Whole electrons as constraints: mercaptosilylene (HSiSH) as the Si–S bond stretches, (6e, 6o)

The model geometry is planar Cs, with these bond lengths in Å: Si–S 2.13; Si–H1 1.53; S–H2 1.35. Angles: H1–Si–S 89°, H2–S–Si 98°. Dihedral: H1–Si–S–H2 180°. From there Si–S is set to r = 2.13, 4.3, 5.3 and 6.8 Å, the pieces moving rigidly. At each point H is the Coulomb Hamiltonian of 6 electrons in the 6 active orbitals of a ¹A′ CASSCF/cc-pVDZ solution, with 13 inner orbitals (10 a′, 3 a″) kept full. This finite model is defined by its integrals in double precision, and its lower bounds say nothing about the continuum.

The active orbitals are rotated to diagonalize their Löwdin population on one side of the bond, A (Si and H1), assigned to A if that exceeds ½, and made natural within each side. At 6.8 Å, A has orbitals 1, 2, 3, 4 and 5 of these (Cs labels):
1 (a′): σ(Si–H1); H1 1s 50%, Si 3s 29%
2 (a′): on Si; Si 3s 62%, Si 3p 32%
3 (a′): Si 3p
4 (a″): Si 3pπ
5 (a′): σ*(Si–H1); Si 3p 45%, H1 1s 43%
6 (a′): S 3p

E(r) is H's lowest singlet eigenvalue, in millihartree (mEh) from −687.654 hartree, and the stretching energy is E(6.8 Å) − E(2.13 Å). Do the density-matrix lower bounds share out fractions of an electron, and what does it buy to forbid that?

Energy bounds are rounded outwards (lower ones down, upper ones up). The gaps and percentages that follow come from the printed numbers.

⟨H⟩ is linear in the one- and two-electron density matrices (the moments), so its minimum under conditions that every state obeys is a lower bound, here certified in interval arithmetic. The minimizing moments are called the optimum. With annihilators a, occupations n = a†a and their total N, ⟨B†B⟩ ≥ 0 for any linear combination B of monomials aa (D), a†a† (Q) or a†a (G). For aaa (T1) or a†aa (T2), the three-electron terms cancel in ⟨B†B + BB†⟩ ≥ 0. The moments are spin-invariant, and obey the sum rules ⟨X(N − 6)⟩ = ⟨XS_z⟩ = 0 for X = 1 or a†a.

A count K, meaning a sum of occupations with integer coefficients, has integer eigenvalues, so ⟨(K − j)(K − j − 1)⟩ ≥ 0 for every whole j. This cut is linear in the moments. It says that if ⟨K⟩ has the fractional part f, then K's variance is at least f(1 − f), where G only asks for 0.

Full CI gives a numerically exact trial state Ψ, and a stretching energy of 110.516 mEh. Each lower bound below is followed by its gap to the trial energy, as a share of that. N_A counts the active electrons on A, and is listed by its mean and variance (rounded and uncertified).
r | E ≤ | N_A in Ψ | E ≥ by DQG | its N_A | E ≥ by DQG+T1+T2 | its N_A
2.13 Å | 0.146 | 4.299, 0.237 | −2.34 (2.2%) | 4.302, 0.234 | 0.135 (0.010%) | 4.299, 0.237
4.3 Å | 106.884 | 4.979, 0.030 | 100.51 (5.8%) | 4.976, 0.032 | 106.827 (0.052%) | 4.979, 0.030
5.3 Å | 110.244 | 4.999, 0.002 | 104.04 (5.6%) | 4.998, 0.003 | 110.189 (0.050%) | 4.999, 0.002
6.8 Å | 110.662 | 5.000, 0.000 | 104.50 (5.6%) | 5.000, 0.000 | 110.612 (0.045%) | 5.000, 0.000
At 6.8 Å neither optimum clearly breaks the cut for N_A, but other counts can still be too sharp.

At 6.8 Å, Ψ has the leading weights |221001⟩ 0.954, |201201⟩ 0.030, |021021⟩ 0.0068, |111021⟩ 0.0031 (digits are occupations), and the mean occupations 1.98, 1.93, 1.00, 0.06, 0.03, 1.00. The DQG optimum has 1.97, 1.92, 1.00, 0.08, 0.03, 1.00. A search over coefficients 0 and ±1 now adds, at first one at a time, cuts that are violated by over 0.001 (n with no arrow counts both spins). Each line describes the optimum under the cuts above it, only the first few are shown, and a sum marked ≈ was taken before rounding. From DQG, each line's cut is the best of up to six tried.

From DQG, where E ≥ 104.50:
K = n₂↑ + n₄↑ + n₅↓ + n₆↑ − n₂↓ − n₄↓ − n₅↑ has the mean 0.5002 and the variance 0.2418, below 0.5002×0.4998 = 0.2500 (in Ψ, 0.5000 and 0.2590). Imposing ⟨K(K − 1)⟩ ≥ 0 gives E ≥ 104.57, with 1.1% of the gap closed.
K = n₁↑ + n₂↑ + n₅↓ + n₆↑ − n₁↓ − n₂↓ − n₅↑ has the mean 0.500 and the variance 0.239, below 0.500×0.500 = 0.250 (in Ψ, 0.500 and 0.254). Imposing ⟨K(K − 1)⟩ ≥ 0 gives E ≥ 104.63, with 2.1% of the gap closed so far.
K = n₃ + n₄↑ + n₅↓ − n₅↑ has the mean 1.0369 and the variance 0.0293, below 0.0369×0.9631 = 0.0355 (in Ψ, 1.0318 and 0.0333). Imposing ⟨(K − 1)(K − 2)⟩ ≥ 0 gives E ≥ 104.66, with 2.6% of the gap closed so far.

At 4.3 Å, the orbitals are 1 [σ(Si–H1), a′], 2 [on Si, a′], 3 [Si 3p, a′], 4 [Si 3pπ, a″], 5 [σ*(Si–H1), a′] and 6 [S 3p, a′], with the first 5 on A. Ψ has the leading weights |221001⟩ 0.925, |201201⟩ 0.029, |220002⟩ 0.024, |021021⟩ 0.0067, and the mean occupations 1.98, 1.93, 0.98, 0.06, 0.03, 1.02. The DQG optimum has 1.97, 1.92, 0.98, 0.08, 0.03, 1.02.

From DQG, where E ≥ 100.51:
K = n₁↑ + n₂↑ + n₅↓ + n₆↑ − n₁↓ − n₂↓ − n₅↑ has the mean 0.5121 and the variance 0.2418, below 0.5121×0.4879 = 0.2499 (in Ψ, 0.5107 and 0.2539). Imposing ⟨K(K − 1)⟩ ≥ 0 gives E ≥ 100.58, with 1.1% of the gap closed.
K = n₄↑ + n₅↓ + n₆↑ − n₄↓ − n₅↑ has the mean 0.5120 and the variance 0.2437, below 0.5120×0.4880 = 0.2499 (in Ψ, 0.5107 and 0.2537). Imposing ⟨K(K − 1)⟩ ≥ 0 gives E ≥ 100.63, with 1.9% of the gap closed so far.
K = n₁↑ + n₂↑ + n₅↓ has the mean 1.9615 and the variance 0.0340, below 0.9615×0.0385 = 0.0370 (in Ψ, 1.9678 and 0.0321). Imposing ⟨(K − 1)(K − 2)⟩ ≥ 0 gives E ≥ 100.67, with 2.5% of the gap closed so far.

The lower bounds after up to 13 such cuts each (at most 12 a round), with the share of each gap that the cut for N_A alone closes, and that all of them close (– if the search found none violated by over 0.001 at the start, or there was no gap):
r | DQG and cuts | N_A alone | all cuts | DQG+T1+T2 and cuts | N_A alone | all cuts
2.13 Å | −2.34 (2.2%) | – | – | 0.135 (0.010%) | – | –
4.3 Å | 100.69 (5.6%) | – | 2.8% | 106.827 (0.052%) | – | –
5.3 Å | 104.23 (5.4%) | – | 3.1% | 110.189 (0.050%) | – | –
6.8 Å | 104.70 (5.4%) | – | 3.2% | 110.612 (0.045%) | – | –

At 6.8 Å, DQG with cuts (7.3 s, the whole search included) is still looser than DQG+T1+T2 without (1.6 s). In this orbital space the stretching energy is at least 104.50 − 0.146 = 104.354 mEh by DQG, and at least 110.612 − 0.146 = 110.466 by DQG+T1+T2.